Exactly solvable pieces for the spin-1 Heisenberg model on the Shastry–Sutherland lattice, J = (1, 1)

Spins 1 sit on the infinite Shastry–Sutherland lattice (a square lattice with orthogonal diagonal dimers, equivalent to the tiling 3².4.3.4). Its 2D cell has four sites (A1 to A4), and A2(−1,0) is A2 shifted by (−1,0) cells. Each cell's ten bonds form two symmetry classes:
class 1, J₁ = 1: A1–A2, A1–A2(−1,0), A1–A3, A1–A3(0,1), A2–A4, A2–A4(0,1), A3–A4, A3–A4(−1,0) (making a connected net)
class 2, J₂ = 1: A1–A4(−1,1), A2–A3 (making dimers)
H = Σ J Sᵢ·Sⱼ counts each bond once, with ħ = 1. Bound the ground-state energy per site, e.

Decimal bounds are rounded outwards (lower ones down, upper ones up). Gaps and percentages come from the printed numbers.

Let cₖ be the mean of ⟨S·S⟩ over class k. The classes have 2 and 1/2 bonds per site, so e = 2c₁ + (1/2)c₂. An operator inequality on a small piece, averaged over its symmetry copies, constrains c₁ and c₂ in any state. Minimizing e under such constraints gives a lower bound. A piece's sites are numbered as listed, and a sum of spins shares its letter with its quantum number.

Single bonds allow −2 ≤ c₁, c₂ ≤ 1, so e ≥ −5, with the optimum c = (−2, −2).

Stars.
(a) On the five-arm star {A1, A2, A3, A2(−1,0), A3(0,1), A4(−1,1)}, K = S₂+…+S₆ and T = S₁+K give S₁·K = (1/2)T(T+1) − (1/2)K(K+1) − 1, with minimum −6 at (K, T) = (5, 4) (next −5 at (4, 3), then −4 at (3, 2)). Its bonds 1–2, 1–3, 1–4, 1–5 (class 1) and 1–6 (class 2) give 4c₁ + c₂ ≥ −6, which the last optimum's −10 violates.
By (a), e = (1/2)(4c₁ + c₂) ≥ −3, now at c = (−1, −2).

Simplices.
(b) On the triangle {A1, A2, A3}, T = S₁+S₂+S₃ gives S₁·S₂ + S₁·S₃ + S₂·S₃ = (1/2)T(T+1) − 3, with minimum −3 at T = 0 (next −2 at 1, then 0 at 2). Its bonds 1–2, 1–3 (class 1) and 2–3 (class 2) give 2c₁ + c₂ ≥ −3, which the last optimum's −4 violates.
The new optimum also rests on a piece of an earlier kind.
(c) On the four-arm star {A1, A2, A3, A2(−1,0), A3(0,1)}, K = S₂+S₃+S₄+S₅ and T = S₁+K give S₁·K = (1/2)T(T+1) − (1/2)K(K+1) − 1, with minimum −5 at (K, T) = (4, 3) (next −4 at (3, 2), then −3 at (2, 1)). Its four bonds of class 1 give 4c₁ ≥ −5, which the last optimum's −4 satisfies.
By (c) and (b), e = (1/4)(4c₁) + (1/2)(2c₁ + c₂) ≥ −5/4 − 3/2 = −11/4, now at c = (−5/4, −1/2).

Complete multipartite pieces gain nothing, as c = (−5/4, −1/2) still satisfies the one inequality kept for these pieces: 4c₁ ≥ −6, from equal weights on the square {A1, A4, A2, A3} (opposite corners first).

Pieces with weighted inner bonds.
(d) On the 5-site piece {A1, A2(−1,0), A3(0,1), A2, A3}, K = S₄+S₅, L = S₂+S₃+K and T = S₁+L give 2S₁·L + S₄·S₅ = T(T+1) − L(L+1) + (1/2)K(K+1) − 4, with minimum −9 at (K, L, T) = (1, 3, 2) and (2, 4, 3) (next −8 at (0, 2, 1)). Its bonds 1–2, 1–3, 1–4, 1–5 (class 1) and 4–5 (class 2), counted with their weights, give 8c₁ + c₂ ≥ −9, which the last optimum's −21/2 violates.
(e) On the 6-site piece {A1, A2, A3, A4(−1,1), A2(−1,0), A3(0,1)}, K = S₂+S₃, L = S₅+S₆, M = S₄+L, N = K+M and T = S₁+N give 2S₁·N + S₄·L + S₂·S₃ = T(T+1) − N(N+1) + (1/2)M(M+1) − (1/2)L(L+1) + (1/2)K(K+1) − 5, with minimum −10 at (K, L, M, N, T) = (1, 2, 1, 2, 1), (1, 2, 2, 3, 2), (2, 2, 1, 3, 2) and (2, 2, 2, 4, 3) (next −9). Its bonds 1–2, 1–3, 1–5, 1–6, 4–5, 4–6 (class 1) and 1–4, 2–3 (class 2), counted with their weights, give 10c₁ + 3c₂ ≥ −10, which the last optimum's −14 violates.
By (d) and (e), e = (1/14)(8c₁ + c₂) + (1/7)(10c₁ + 3c₂) ≥ −9/14 − 10/7 = −29/14, now at c = (−17/14, 5/7).

Trial states give upper bounds.
Put A2 and A3 down and A1 and A4 up in every cell. Then 8 of 8 and 0 of 2 bonds are antiparallel, so c = (−1, 1) and e ≤ −3/2 = −1.5.
On each antiparallel bond, with i up and j down, now apply exp(−2iθ SˣᵢSʸⱼ), and write s = sin θ, u = cos θ. These gates commute, and a partner of spin S shortens a site's mean spin by u^(2S). Summing 2S over a site's partners gives m = 8. With g = uᵐ⁻¹, a gated bond's ⟨S·S⟩ is multiplied by gᵢgⱼ + s(gᵢ + gⱼ), and any other's by u^(2S) for each partner that its ends don't share:
  c₁ = −u¹⁴ − 2su⁷
  c₂ = u⁸
At s = 0.15, c ≈ (−1.12977, 0.91299) and e ≤ −1.8030.

Each row keeps the pieces above it, except in the last column. Gaps run from the exact fractions above to the −1.8030 of the gated state, relative to its magnitude.
pieces added | inequalities kept for these pieces (the strongest for each left side) | e ≥ | gap | e ≥ from these and single bonds
single bonds | 4 | −5.0000 | 177% | −5.0000
stars | 5 | −3.0000 | 66% | −3.0000
simplices | 1 | −2.7500 | 53% | −3.5000
complete multipartite pieces | 1 | −2.7500 | 53% | −4.0000
pieces with weighted inner bonds | 44 | −2.0715 | 15% | −2.0715
The last column also rests on:
  for simplices, e = c₁ + (1/2)(2c₁ + c₂) ≥ −2 − 3/2 = −7/2
  for complete multipartite pieces, e = (1/2)c₂ + (1/2)(4c₁) ≥ −1 − 3 = −4
Of the inequalities kept in all rows together, 45 aren't printed above, as no bound in the table needs them.

So −2.0715 ≤ e ≤ −1.8030. The gated state leaves slack 0.8748 in (d) and 1.4413 in (e). Multiplied by 1/14 and 1/7, that is 23% and 77% of the gap of 0.2685. With e ≤ −1.8030, single bonds and the lettered inequalities force −1.250 ≤ c₁ ≤ −0.409; c₂ ≥ −1.970.

Varying J₂ alone also uses:
  7c₁ + 4c₂ ≥ −9, from weights 2 (1–2, 1–3, 1–4, 1–5, 4–5) and 1 (2–3) on the bow tie {A1, A2(−1,0), A4(−1,1), A2, A3}
  10c₁ + 4c₂ ≥ −11, from weights 2 (1–2, 1–3, 1–4, 1–5, 1–6, 2–3) and 1 (4–5, 4–6) on the 6-site piece {A1, A2, A3, A4(−1,1), A2(−1,0), A3(0,1)}
The bound is then a broken line:
J₂ | optimal c | e ≥
0 to 1/2 | (−5/4, 1) | −5/2 + (1/2)J₂
1/2 to 6/5 | (−17/14, 5/7) | −17/7 + (5/14)J₂
6/5 to 8/5 | (−7/10, −1) | −7/5 − (1/2)J₂
8/5 to 2 | (−2/3, −13/12) | −4/3 − (13/24)J₂